Which operators carry a lower bound: one Li–S σ and one π bond and one lone pair of LiS⁻ at 1.79 Å

LiS⁻, with its nuclei 1.79 Å apart along z. We keep 6 electrons in 5 localized RHF/cc-pVTZ orbitals, and freeze the other 14. Filled in the mean field: 1 = σ(Li–S), 2 = sp(S), 3 = π(Li–S). Empty: 4 = π*(Li–S), 5 = σ*(Li–S).

Let a_p and b_p remove an up and a down electron from orbital p, and E_pq = a_p†a_q + b_p†b_q. Then H = Σ h_pq E_pq + ½ Σ (pq|rs) (E_pq E_rs − δ_qr E_ps) is defined by these rounded integrals, with h_pq = h_qp and (pq|rs) = (qp|rs) = (rs|pq). Any others are set to zero. That can drop small repulsion integrals, apart from their mean field, which we add to h. With that and the rounding, this H is only a model of the active space. Energies are in millihartree.
h11 = −2584, h22 = −2062, h33 = −1897, h44 = −1056, h55 = −1108, h12 = −128, h15 = 292, h25 = 30, h34 = 402
(11|11) = 528, (11|22) = 414, (11|33) = 415, (11|44) = 254, (11|55) = 283, (22|22) = 466, (22|33) = 363, (22|44) = 224, (22|55) = 248, (33|33) = 382, (33|44) = 238, (33|55) = 253, (44|44) = 215, (44|55) = 195, (55|55) = 211
(12|12) = 68, (13|13) = 80, (14|14) = 17, (15|15) = 32, (23|23) = 26, (24|24) = 13, (25|25) = 10, (34|34) = 47, (35|35) = 17, (45|45) = 20
(11|12) = −34, (11|15) = −81, (11|25) = −7, (11|34) = −92, (22|12) = 50, (22|15) = −55, (22|25) = −2, (22|34) = −89, (33|12) = 6, (33|15) = −50, (33|25) = −8, (33|34) = −82, (44|12) = −9, (44|15) = −14, (44|25) = −14, (44|34) = −15, (55|12) = −11, (55|15) = −19, (55|25) = −7, (55|34) = −27
(12|34) = −21, (13|14) = −30, (13|23) = 13, (13|24) = −21, (13|35) = 2, (13|45) = 26, (14|23) = −12, (14|24) = 7, (14|35) = 7, (14|45) = −4, (15|25) = −4, (15|34) = 29, (23|24) = −12, (23|35) = −2, (24|35) = −4, (24|45) = −10, (25|34) = −3, (35|45) = 9

E₀ is the lowest energy of this finite-basis H for 6 electrons with total spin 0. ⟨H⟩ is linear in the moments γ_pq = ⟨E_pq⟩ and Γ(pq|rs) = ⟨E_pq E_rs⟩ − δ_qr γ_ps, the spin-free one- and two-electron reduced density matrices (RDMs). As H is real, we can take the state to be real, with γ_pq = γ_qp and Γ(pq|rs) = Γ(rs|pq) = Γ(qp|sr). Minimizing ⟨H⟩ over all values of the moments that meet a chosen set of necessary conditions is a semidefinite program, and gives a lower bound (the variational 2-RDM method, or bootstrap).

Our operators are the excitations E_pq, the triplet excitations M_pq = √6 b_p†a_q, the singlet pairs S_pq = b_q a_p + b_p a_q, the triplet pairs T_pq = √6 a_q a_p, the hole pairs S† and T†, and c_p = √2 a_p and c†. The square roots only clear fractions. Averaging a state over all directions of its spin leaves γ and Γ unchanged, so we always do so, for trial states too. Then γ and Γ determine the averages of our operators' products. Normal ordering gives
⟨E_pq†E_rs⟩ = δ_pr γ_qs + Γ(qp|rs)
⟨M_pq†M_rs⟩ = 3δ_pr γ_qs − Γ(qp|rs) − 2Γ(qs|rp)
⟨S_pq†S_rs⟩ = Γ(pr|qs) + Γ(ps|qr)
⟨T_pq†T_rs⟩ = Γ(pr|qs) − Γ(ps|qr)
For holes, add 2δ_pq w_rs + 2δ_rs w_pq − δ_ps w_rq − δ_rq w_ps to each Γ(pq|rs), where w = δ − γ.

The N-representability conditions that we impose are:
- Sum rules, two for the number of electrons and one for the total spin: R = Σ γ_pp − 6, R_pq = Σ_r Γ(pq|rr) − 5γ_pq and V_pq = Σ_r Γ(pr|rq) + γ_pq are zero.
- Box bounds: 0 ≤ γ_pp ≤ 2, 0 ≤ Γ(pp|qq) ≤ 4, and any other γ is within ±1 and Γ within ±2.
- ⟨A†A⟩ ≥ 0 for each single operator A above.
- The square O†O has ⟨O†O⟩ ≥ 0 for every real combination O of the operators in a chosen basis, so that their moment matrix ⟨A†B⟩ is positive semidefinite. It has a block for each type of operator, and the constant 1 counts as type E. Complete blocks give the P (S, T), Q (S†, T†) and G (E, M) conditions.

This H is small enough to diagonalize, so we do that first. To make a trial state, we take the main kets of the exact lowest state, and optimize and round their amplitudes. This trial state, which we don't normalize, gives an upper bound. In its kets, pq creates the singlet pair a_p†b_q† + a_q†b_p†, and pp creates a_p†b_p†.
ψ = 500|11 22 33⟩ − 54|11 22 44⟩ + 20|11 22 34⟩ − 14|11 22 55⟩ − 11|15 22 34⟩ − 10|22 33 55⟩ − 7|11 33 44⟩ − 7|11 33 55⟩ − 5|11 23 45⟩ + 5|13 22 45⟩ − 4|12 33 55⟩ + 4|15 22 44⟩ − 4|22 33 44⟩ + 2|12 33 44⟩ + 2|15 22 33⟩ + |22 34 55⟩
Its energy is U ≈ −7299.758, and its correlation energy, counted from its first ket, is 9.8. The orbitals hold 2.00, 2.00, 1.97, 0.03 and 0.01 electrons, each rounded separately. By the gap we mean U minus the lower bound, and by a gain or loss a rise or fall of the lower bound. We also use E₀ to judge our progress and decide when to stop.

We start with all 111 operators in the basis. The bound is then −7299.952, and the gap is 0.194. Adding the T1 and T2 conditions as well, ⟨O†O + OO†⟩ ≥ 0 for every cubic O, would leave 0.051. The question is which of our operators the bound needs, if we let the gap grow to a limit of about 1.8. Choices are made before rounding, and ties or very near ties are broken arbitrarily. Gains, losses and computed bounds follow from the rounded gaps, so a very small gain or loss shows as zero. Moments, matrix entries, weights and other diagnostics are each rounded from unrounded values, so they can disagree in the last digits, or show as zero when small. Numbers are computed in floating point unless they are called proved. Proved bounds are rounded outwards, and the windows between them come from the printed numbers, as do percentages. By the minimizer we mean the optimal moments, taken near their analytic centre if they aren't unique.

Leaving aside the smallest blocks:
block | operators | gap without it | gap with no other block
E | 26 | 7.56 | 16.19
M | 25 | 0.292 | 13.74
S | 15 | 0.265 | 1366
S† | 15 | 1.549 | 712
T | 10 | 0.194 | 3858
T† | 10 | 0.287 | 3736

The dual solution is a certificate: it writes ⟨H⟩ as the bound plus nonnegative terms, such as weighted squares. A term's slack is its value in ψ, so the slacks add up to the gap and show where the bound, or ψ, falls short. In a tight certificate, an operator's square can therefore have a large weight only if the operator nearly annihilates ψ. A certificate's split into squares isn't unique, so squares that we quote in different places can come from different splits.

These are some of the certificate's main squares:
weight | operator | slack
182 | E15 + 0.37 E34 − 0.16 E25 + 0.21 + … | 0.035
117 | E13 + 0.4 E54 − 0.32 E14 + 0.19 E23 + … | 0.014
75 | S11† + 0.48 S33† + 0.32 S22† − 0.23 S34† + … | 0.011
37 | E34 − 0.29 E11 + 0.12 E12 + 0.61 + … | 0.016
20 | M34 + 0.75 M33 + 0.57 M15 + 0.48 M11 + … | 0.012
Since E15 puts an electron into the nearly full σ(Li–S), it nearly annihilates ψ, and its square averages to only 0.0070 there.
Since E13 puts an electron into the nearly full σ(Li–S), it nearly annihilates ψ, and its square averages to only 0.0046 there.

We first remove the whole of blocks T, c and c†, which leaves a gap of 0.194. We then try removing each operator in turn, and drop E21, E22, E33, M22, M44, M53, M55, S15, S24, S25, S35, S14† and T12†, which add little. That leaves a gap of 0.203. From here we remove one operator at a time. Removing an operator is like adding an infinite ε to its diagonal entry in the moment matrix. As ε grows, the bound falls at the rate Z, the operator's diagonal entry in the certificate's Gram matrix. But Z shrinks as other operators take over, at first over the range r = −Z/(dZ/dε). So Zr is a rough guide to the loss. It is usually too low, and far too low if the others can't take over fully. One extra solve gives Z and r for every operator, from the interior-point solver's Hessian on the central path at a barrier weight of gap/200. The first time, we try every removal by solving again. After that we try the four with the least Zr, five at random, and those that lost least when last tried. We take the one that loses least, and the tables show it with a random sample of the others that we tried.

Next we remove these, with the gap after each: M11 → 0.204; S12 → 0.207; S34 → 0.210; S14 → 0.214; M42 → 0.217.

With 73 operators left, the gap is 0.217. We try 9 removals, and show 5.
operator | Z | r | Zr | loss
M15 | 21 | 0.0014 | 0.029 | 0.039
M21 | 2.1 | 0.0022 | 0.005 | 0.007
M23 | 30 | 0.0015 | 0.045 | 0.044
M34 | 9.1 | 0.0023 | 0.021 | 0.035
M45 | 1.1 | 0.0023 | 0.003 | 0.004
We remove M45, which moves an electron from σ*(Li–S) to π*(Li–S) and flips its spin.

With 72 operators left, the gap is 0.221. We try 10 removals, and show 7.
operator | Z | r | Zr | loss
E23 | 20 | 0.00020 | 0.004 | 0.008
E55 | 0.84 | 0.0040 | 0.003 | 0.005
M12 | 0.76 | 0.0062 | 0.005 | 0.007
M21 | 2.0 | 0.0022 | 0.004 | 0.007
S24† | 4.2 | 0.0016 | 0.007 | 0.010
S45† | 0.18 | 0.49 | 0.088 | 0.053
T14† | 36 | 0.00070 | 0.025 | 0.064
We remove E55, which counts the electrons in σ*(Li–S). That makes E11 matter more: its loss rises from 0.026 to 0.067.

With 71 operators left, the gap is 0.226. We try 11 removals, and show 6.
operator | Z | r | Zr | loss
E23 | 17 | 0.00017 | 0.003 | 0.005
M12 | 0.76 | 0.0076 | 0.006 | 0.009
M25 | 5.4 | 0.0011 | 0.006 | 0.011
M41 | 0.0027 | 1.5 | 0.004 | 0.007
S55 | 14 | 0.0030 | 0.042 | 0.216
S11† | 83 | 0.0035 | 0.29 | 1.418
We remove E23, which moves an electron from π(Li–S) to sp(S).

With 70 operators left, the gap is 0.231. We try 10 removals, and show 5.
operator | Z | r | Zr | loss
M12 | 0.70 | 0.0081 | 0.006 | 0.008
M21 | 1.6 | 0.0025 | 0.004 | 0.005
M25 | 5.0 | 0.0011 | 0.006 | 0.031
M35 | 2.8 | 0.0025 | 0.007 | 0.027
M41 | 0.0029 | 1.6 | 0.005 | 0.007
We remove M21, which moves an electron from σ(Li–S) to sp(S) and flips its spin.

Next we remove these, with the gap after each: M12 → 0.241; M41 → 0.251.

With 67 operators left, the gap is 0.251. We try 13 removals, and show 6.
operator | Z | r | Zr | loss
E32 | 0.48 | 0.015 | 0.007 | 0.020
M14 | 3.2 | 0.0048 | 0.015 | 0.038
S23 | 0.0075 | 0.93 | 0.007 | 0.012
S45 | 10 | 0.0038 | 0.038 | 0.014
S55† | 0.14 | 2.8 | 0.39 | 0.600
T34† | 13 | 0.0086 | 0.11 | 0.131
We remove S23, which takes a singlet pair from sp(S) and π(Li–S).
The new minimizer has Γ(45|54) = −0.0003 (0.0006 in ψ; coefficient 20 in ⟨H⟩, counting every term with this moment) and Γ(25|34) = 0.030 (0.020 in ψ; coefficient −6 in ⟨H⟩). For A = S45, B = S13 and C = S23,
⟨A†A⟩ = Γ(44|55) + Γ(45|54) = 0.0039
⟨A†B⟩ = Γ(14|35) + Γ(15|34) = −0.087, ⟨B†B⟩ = Γ(11|33) + Γ(13|31) = 1.97
⟨A†C⟩ = Γ(24|35) + Γ(25|34) = 0.051, ⟨B†C⟩ = Γ(12|33) + Γ(13|32) = 0.00, ⟨C†C⟩ = Γ(22|33) + Γ(23|32) = 1.97
So O = A + 0.04B − 0.03C has ⟨O†O⟩ = −0.0012, against 0.00041 in ψ.

Next we remove these, with the gap after each: S13 → 0.265; S45 → 0.265; E12 → 0.282.

With 63 operators left, the gap is 0.282. We try 9 removals, and show 6.
operator | Z | r | Zr | loss
E14 | 113 | 0.0015 | 0.17 | 2.81
M24 | 5.2 | 0.0017 | 0.009 | 0.040
M25 | 4.4 | 0.0020 | 0.009 | 0.056
M35 | 1.3 | 0.0071 | 0.009 | 0.019
S55† | 0.14 | 2.8 | 0.39 | 0.622
T23† | 28 | 0.0023 | 0.064 | 0.240
We remove M35, which moves an electron from σ*(Li–S) to π(Li–S) and flips its spin. That makes E11 matter more: its loss rises from 0.096 to 0.136.

Next we remove these, with the gap after each: M14 → 0.317; M33 → 0.337.

With 60 operators left, the gap is 0.337. We try 10 removals, and show 6.
operator | Z | r | Zr | loss
M23 | 19 | 0.0014 | 0.027 | 0.037
M24 | 3.0 | 0.0022 | 0.007 | 0.017
M31 | 0.33 | 0.046 | 0.015 | 0.026
M52 | 0.0093 | 3.4 | 0.032 | 0.056
T25† | 4.6 | 0.0027 | 0.012 | 0.030
T45† | 0.019 | 2.0 | 0.038 | 0.075
We remove M24, which moves an electron from π*(Li–S) to sp(S) and flips its spin. That makes E13 matter more: its loss rises from 0.986 to 37.0.
The new minimizer has Γ(25|44) = 0.0038 (0.0008 in ψ; coefficient −28 in ⟨H⟩). For A = M13, B = M24, C = M54 and D = M31,
⟨A†A⟩ = 3γ33 − 2Γ(11|33) − Γ(13|31) = 0.0053
⟨A†B⟩ = −2Γ(12|43) − Γ(13|42) = −0.00122, ⟨B†B⟩ = 3γ44 − 2Γ(22|44) − Γ(24|42) = 0.0030
⟨A†C⟩ = −Γ(13|45) − 2Γ(15|43) = −0.0181, ⟨B†C⟩ = −Γ(24|45) − 2Γ(25|44) = −0.0064, ⟨C†C⟩ = 3γ44 − 2Γ(44|55) − Γ(45|54) = 0.086
⟨A†D⟩ = −3Γ(13|13) = −0.0105, ⟨B†D⟩ = −Γ(13|24) − 2Γ(14|23) = −0.0002, ⟨C†D⟩ = −Γ(13|54) − 2Γ(14|53) = 0.004, ⟨D†D⟩ = 3γ11 − 2Γ(11|33) − Γ(13|31) = 0.09
So O = A + 0.7B + 0.3C + 0.1D has ⟨O†O⟩ = −0.0017, against 0.0027 in ψ.

With 59 operators left, the gap is 0.354. We try 9 removals, and show 7.
operator | Z | r | Zr | loss
M31 | 0.38 | 0.047 | 0.018 | 0.032
M32 | 0.33 | 0.039 | 0.013 | 0.025
S22† | 78 | 0.017 | 1.3 | 142.1
S35† | 2.9 | 0.093 | 0.27 | 0.686
T23† | 24 | 0.0071 | 0.17 | 87.0
T25† | 5.5 | 0.0020 | 0.011 | 0.031
T35† | 1.6 | 0.010 | 0.016 | 0.076
We remove M32, which moves an electron from sp(S) to π(Li–S) and flips its spin.
The new minimizer has Γ(12|33) = 0.0022 (0.0015 in ψ; coefficient 12 in ⟨H⟩). For A = M23, B = M13, C = M32 and D = M54,
⟨A†A⟩ = 3γ33 − 2Γ(22|33) − Γ(23|32) = 0.00279
⟨A†B⟩ = −2Γ(12|33) − Γ(13|32) = −0.00162, ⟨B†B⟩ = 3γ33 − 2Γ(11|33) − Γ(13|31) = 0.00544
⟨A†C⟩ = −3Γ(23|23) = −0.01329, ⟨B†C⟩ = −3Γ(13|23) = −0.00203, ⟨C†C⟩ = 3γ22 − 2Γ(22|33) − Γ(23|32) = 0.0938
⟨A†D⟩ = −Γ(23|45) − 2Γ(25|43) = 0.00298, ⟨B†D⟩ = −Γ(13|45) − 2Γ(15|43) = −0.01822, ⟨C†D⟩ = −Γ(23|54) − 2Γ(24|53) = 0.0005, ⟨D†D⟩ = 3γ44 − 2Γ(44|55) − Γ(45|54) = 0.085
So O = A + 0.8B + 0.16C + 0.13D has ⟨O†O⟩ = −0.00025, against 0.0015 in ψ.

Next we remove these, with the gap after each: M23 → 0.392; M13 → 0.393; M31 → 0.393; M54 → 0.393; T25† → 0.406; M25 → 0.425.

With 52 operators left, the gap is 0.425. We try 8 removals, and show 6.
operator | Z | r | Zr | loss
E34 | 75 | 0.084 | 6.3 | 4.82
E41 | 0.038 | 1.4 | 0.053 | 0.110
M52 | 0.0063 | 3.4 | 0.021 | 0.034
S33† | 47 | 0.031 | 1.5 | 51.5
S44† | 0.41 | 1.6 | 0.66 | 1.440
T13† | 16 | 0.0014 | 0.022 | 4.86
We remove M52, which moves an electron from sp(S) to σ*(Li–S) and flips its spin.

With 51 operators left, the gap is 0.459. We try 14 removals, and show 6.
operator | Z | r | Zr | loss
E25 | 23 | 0.0046 | 0.11 | 0.909
E42 | 0.063 | 1.4 | 0.088 | 0.163
M43 | 0.11 | 0.84 | 0.092 | 0.193
S11 | 0.010 | 2.1 | 0.021 | 0.038
S23† | 122 | 0.030 | 3.7 | 65.7
T13† | 11 | 0.0019 | 0.021 | 4.86
We remove S11, which takes a singlet pair from σ(Li–S).
The new minimizer has Γ(45|45) = 0.00454 (0.0065 in ψ; coefficient 20 in ⟨H⟩), Γ(35|35) = −0.06208 (−0.055 in ψ; coefficient 17 in ⟨H⟩), Γ(11|11) = 1.99, Γ(13|13) = 0.004, Γ(14|14) = −0.0252, Γ(15|15) = −0.0455, Γ(33|33) = 1.961, Γ(34|34) = −0.2064, Γ(44|44) = 0.02555 and Γ(55|55) = 0.00461. For O = S55 + 0.69 S44 + 0.1 S33 + 0.03 S11,
⟨O†O⟩ = 2Γ(55|55) + 0.9522Γ(44|44) + 0.02Γ(33|33) + 0.0018Γ(11|11) + 2.76Γ(45|45) + 0.4Γ(35|35) + 0.12Γ(15|15) + 0.276Γ(34|34) + 0.0828Γ(14|14) + 0.012Γ(13|13) = 0.07635 (diagonal) − 0.07677 (cross terms) = −0.00042, against 0.0030 in ψ.

With 50 operators left, the gap is 0.497. We try 12 removals, and show 9.
operator | Z | r | Zr | loss
E32 | 1.4 | 0.033 | 0.046 | 0.095
M51 | 0.021 | 3.0 | 0.063 | 0.108
S22 | 0.010 | 2.2 | 0.022 | 0.039
S12† | 188 | 0.014 | 2.6 | 527
T13† | 11 | 0.0022 | 0.024 | 4.84
T14† | 48 | 0.0048 | 0.23 | 84.9
T15† | 65 | 0.0046 | 0.30 | 0.100
T35† | 2.5 | 0.016 | 0.040 | 0.124
T45† | 0.014 | 2.7 | 0.038 | 0.068
We remove S22, which takes a singlet pair from sp(S).
The new minimizer has Γ(45|45) = 0.00355 (0.0065 in ψ; coefficient 20 in ⟨H⟩), Γ(35|35) = −0.0625 (−0.055 in ψ; coefficient 17 in ⟨H⟩), Γ(22|22) = 2.00, Γ(23|23) = 0.00, Γ(24|24) = −0.032, Γ(25|25) = −0.045, Γ(33|33) = 1.96, Γ(34|34) = −0.2063, Γ(44|44) = 0.0256 and Γ(55|55) = 0.0043. For O = S55 + 0.8 S44 + 0.1 S33 + 0.03 S22,
⟨O†O⟩ = 2Γ(55|55) + 1.28Γ(44|44) + 0.02Γ(33|33) + 0.0018Γ(22|22) + 3.2Γ(45|45) + 0.4Γ(35|35) + 0.12Γ(25|25) + 0.32Γ(34|34) + 0.096Γ(24|24) + 0.012Γ(23|23) = 0.0842 (diagonal) − 0.0881 (cross terms) = −0.0039, against 0.0044 in ψ.

With 49 operators left, the gap is 0.536. We try 10 removals, and show 7.
operator | Z | r | Zr | loss
E32 | 1.4 | 0.033 | 0.046 | 0.093
E53 | 0.089 | 1.5 | 0.13 | 0.251
S13† | 139 | 0.0070 | 1.0 | 44.9
S23† | 125 | 0.031 | 3.9 | 65.8
S55† | 0.20 | 4.1 | 0.82 | 1.379
T35† | 2.6 | 0.016 | 0.042 | 0.124
T45† | 0.014 | 2.8 | 0.039 | 0.067
We remove T45†, which puts a triplet pair into π*(Li–S) and σ*(Li–S). That makes E11 matter more: its loss rises from 0.493 to 0.849.
The new minimizer has Γ(11|34) = 0.157 (0.139 in ψ; coefficient −184 in ⟨H⟩) and Γ(13|41) = −0.078 (−0.069 in ψ; coefficient −60 in ⟨H⟩). For A = T14†, B = T13†, C = T35† and D = T45†,
⟨A†A⟩ = 6 − 3γ11 − 3γ44 + Γ(11|44) − Γ(14|41) = 0.0081
⟨A†B⟩ = −3γ34 + Γ(11|34) − Γ(13|41) = 0.0038, ⟨B†B⟩ = 6 − 3γ11 − 3γ33 + Γ(11|33) − Γ(13|31) = 0.0039
⟨A†C⟩ = Γ(13|45) − Γ(15|43) = −0.0257, ⟨B†C⟩ = 3γ15 + Γ(13|35) − Γ(15|33) = −0.0102, ⟨C†C⟩ = 6 − 3γ33 − 3γ55 + Γ(33|55) − Γ(35|53) = 0.086
⟨A†D⟩ = 3γ15 + Γ(14|45) − Γ(15|44) = 0.001, ⟨B†D⟩ = Γ(14|35) − Γ(15|34) = 0.131, ⟨C†D⟩ = −3γ34 + Γ(34|55) − Γ(35|54) = −0.24, ⟨D†D⟩ = 6 − 3γ44 − 3γ55 + Γ(44|55) − Γ(45|54) = 5.89
So O = A − 0.8B + 0.3C + 0.03D has ⟨O†O⟩ = −0.0035, against 0.0011 in ψ.

With 48 operators left, the gap is 0.603. We try 10 removals, and show 7.
operator | Z | r | Zr | loss
E31 | 2.8 | 0.013 | 0.036 | 0.088
M51 | 0.020 | 2.8 | 0.056 | 0.100
S34† | 20 | 0.075 | 1.5 | 3.59
T13† | 3.4 | 0.0043 | 0.015 | 4.78
T15† | 59 | 0.0031 | 0.18 | 0.081
T23† | 15 | 0.035 | 0.53 | 87.0
T34† | 6.2 | 0.010 | 0.062 | 0.081
We remove T15†, which puts a triplet pair into σ(Li–S) and σ*(Li–S).
The new minimizer has γ44 = 0.0314 (0.0304 in ψ) and Γ(34|43) = 0.0062 (0.0049 in ψ; coefficient 47 in ⟨H⟩). For A = T15† and B = T34†,
⟨A†A⟩ = 6 − 3γ11 − 3γ55 + Γ(11|55) − Γ(15|51) = 0
⟨A†B⟩ = Γ(13|54) − Γ(14|53) = −0.0026, ⟨B†B⟩ = 6 − 3γ33 − 3γ44 + Γ(33|44) − Γ(34|43) = 0
So O = A + B has ⟨O†O⟩ = −0.0052, against 0.0031 in ψ.

Next we remove these, with the gap after each: T34† → 0.684; E31 → 0.702; M51 → 0.779.

With 44 operators left, the gap is 0.779. We try 10 removals, and show 8.
operator | Z | r | Zr | loss
E11 | 34 | 0.034 | 1.2 | 0.987
E13 | 65 | 0.0062 | 0.40 | 169.6
E14 | 104 | 0.0051 | 0.53 | 207.6
M15 | 3.7 | 0.0043 | 0.016 | 0.016
M34 | 2.5 | 0.0087 | 0.022 | 0.016
S33 | 0.057 | 1.0 | 0.057 | 0.118
S44 | 2.6 | 0.013 | 0.034 | 0.118
S44† | 0.55 | 3.2 | 1.8 | 2.51
We remove M15, which moves an electron from σ*(Li–S) to σ(Li–S) and flips its spin.
The new minimizer has Γ(13|45) = −0.007 (−0.011 in ψ; coefficient 52 in ⟨H⟩). For A = M15, B = M34 and C = M43,
⟨A†A⟩ = 3γ55 − 2Γ(11|55) − Γ(15|51) = 0.006
⟨A†B⟩ = −2Γ(13|45) − Γ(15|43) = −0.0018, ⟨B†B⟩ = 3γ44 − 2Γ(33|44) − Γ(34|43) = 0.072
⟨A†C⟩ = −2Γ(14|35) − Γ(15|34) = 0.084, ⟨B†C⟩ = −3Γ(34|34) = 0.625, ⟨C†C⟩ = 3γ33 − 2Γ(33|44) − Γ(34|43) = 5.89
So O = A + B − 0.1C has ⟨O†O⟩ = −0.0085, against 0.010 in ψ.

Next we remove these, with the gap after each: M34 → 0.795; M43 → 0.795; E41 → 0.876; S33 → 1.048.

With 39 operators left, the gap is 1.048. We try 8 removals, and show 6.
operator | Z | r | Zr | loss
E52 | 0.060 | 1.6 | 0.10 | 0.160
E54 | 9.1 | 0.095 | 0.86 | 37.4
S44 | 0.77 | 0.048 | 0.037 | 0.013
S55 | 5.0 | 0.013 | 0.065 | 0.013
S44† | 0.67 | 6.3 | 4.2 | 40.1
T13† | 3.9 | 0.020 | 0.078 | 36.5
We remove S44, which takes a singlet pair from π*(Li–S).
The new minimizer has Γ(45|45) = −0.0100 (0.006 in ψ; coefficient 20 in ⟨H⟩), Γ(44|44) = 0.023 and Γ(55|55) = 0.0018. For O = S55 + 0.4 S44,
⟨O†O⟩ = 2Γ(55|55) + 0.32Γ(44|44) + 1.6Γ(45|45) = 0.0036 + 0.0074 − 0.0160 = −0.0050, against 0.024 in ψ.

Next we remove these, with the gap after each: S55 → 1.061; E52 → 1.220; E42 → 1.385.

Every removal that we try now would take the gap past our limit, so we stop. A check of all the removals shows that the cheapest, of E53, would raise it to 1.873. We end with these 35 operators, for which the bound is −7301.143 and the gap is 1.385:
Block E: all but E12, E21, E22, E23, E31, E33, E41, E42, E52 and E55
Block S†: all but S14†
Block T†: T13†, T14†, T23†, T24†, T35†

Losses don't add. Two operators that can stand in for each other lose more together than the sum, and two that need each other lose less. We try a random 40 of the 428 pairs that share an orbital or a block. These are the three that lose most relative to the sum, the two that lose least, and two more at random:
A | B | without A | without B | without both
E13 | E15 | 169.7 | 20.89 | 383
E15 | E54 | 20.89 | 48.6 | 256.1
E15 | S13† | 20.89 | 328 | 392
S12† | S23† | 651 | 225.9 | 709
S13† | S24† | 328 | 145.9 | 368
S15† | S22† | 1.87 | 561 | 568
S15† | S35† | 1.87 | 7.05 | 20.02

For a proof in whole numbers, we take the conditions that we chose, and leave out operators or split blocks wherever that loses little. We then search for whole numbers near their sum-of-squares certificate for 40⟨H⟩, by lattice reduction and simulated annealing, having found nothing good enough for 20⟨H⟩. Each Gram matrix Z below is given by its lower triangle. It is positive semidefinite, since in Gaussian elimination every pivot is positive, and so Σ Z_AB ⟨A†B⟩ ≥ 0.

E15: 8140
1: 1943 4500
E34: 1352 3577 3232
E11: −1058 −2447 −1956 1331
E25: −340 −501 −66 264 538
E44: 850 467 307 −253 −154 132
E43: 606 509 432 −278 −27 81 82
E51: 280 271 228 −148 −22 42 41 21
Pivots: 8140, 4036, 384, 0.06, 184, 7.2, 0.06, 0.0006

E14: 4003
E35: 21 2943
E24: 2212 −336 2694
E13: −1910 594 −1680 1793
E45: −102 48 −400 781 837
E54: −908 480 −538 807 370 469
E32: 360 −90 278 −366 −204 −176 92
E53: −46 104 −67 46 0 22 −6 5
Pivots: 4003, 2943, 1431, 544, 110, 24, 10, 0.01

S12†: 9561
S11†: 466 5157
S22†: 2146 680 4050
S33†: 443 800 260 2652
S25†: −748 0 107 −37 2184
S34†: −840 −600 −379 −1272 176 807
S15†: −125 −665 0 −257 1016 259 665
S44†: 140 170 130 254 0 −126 −29 29
S55†: −69 180 100 118 7 −60 −28 15 13
Pivots: 9561, 5134, 3504, 2512, 2104, 139, 68, 0.04, 0.02

S13†: 8378
S23†: 1526 5956
S24†: −660 −1652 728
S35†: −631 −8 75 66
S45†: 326 −93 13 −27 17
Pivots: 8378, 5678, 263, 5.3, 0.04

T14†: 1386
T24†: 1096 1217
T23†: −840 −855 620
T13†: −393 −180 170 172
T35†: 233 129 −107 −83 51
Pivots: 1386, 350, 7.0, 10, 0.34

Single squares, with |O|² = O†O: 348|M45|² + 595|S35|² + 2159|S14†|² + 2813|T15†|² + 621|T12†|²
Sum rules: −22904 R + 3242 R11 − 2912 R12 − 2904 R15 + 3136 R22 − 838 R25 + 4808 R33 − 2106 R34 + 3879 R44 + 4600 R55 − 4327 V11 − 1672 V12 + 1496 V15 − 1916 V22 + 250 V25 − 2472 V33 + 634 V34 + 231 V44 − 406 V55
Subtract the averages of all these from 40⟨H⟩. For example, these coefficients of 40⟨H⟩ split as follows:
γ34: 32160 = 4558 (E) + 8950 (S†) + 7488 (T†) + 11164 (sum rules)
Γ(11|34): −7360 = −4468 (E) − 786 (T†) − 2106 (sum rules)
Γ(12|21): 2720 = −621 (single squares) + 9561 (S†) − 6243 (sum rules) + 23 (remainder)
Γ(13|31): 3200 = 1793 (E) + 8378 (S†) − 172 (T†) − 6799 (sum rules)
Γ(22|34): −7120 = −3304 (S†) − 1710 (T†) − 2106 (sum rules)
Γ(23|32): 1040 = 92 (E) + 5956 (S†) − 620 (T†) − 4388 (sum rules)
Γ(33|34): −6560 = −5088 (S†) − 1472 (sum rules)
Γ(34|34): 1880 = 864 (E) + 1016 (S†)
The remainder is −291850 − 10γ11 − 69γ22 + 64γ55 + 23Γ(12|21) + 26Γ(33|44), which by the box bounds is at least −292054.
So E₀ ≥ −292054/40. The computed bound was −7301.143, so this shorter proof gives up 0.207.

With the trial state, we have proved −7301.350 ≤ E₀ ≤ −7299.757, a window of 1.593, or 16% of ψ's correlation energy. Our earlier diagonalization gave E₀ ≈ −7299.809, so the lower bound is off by 1.541 and the upper by 0.052.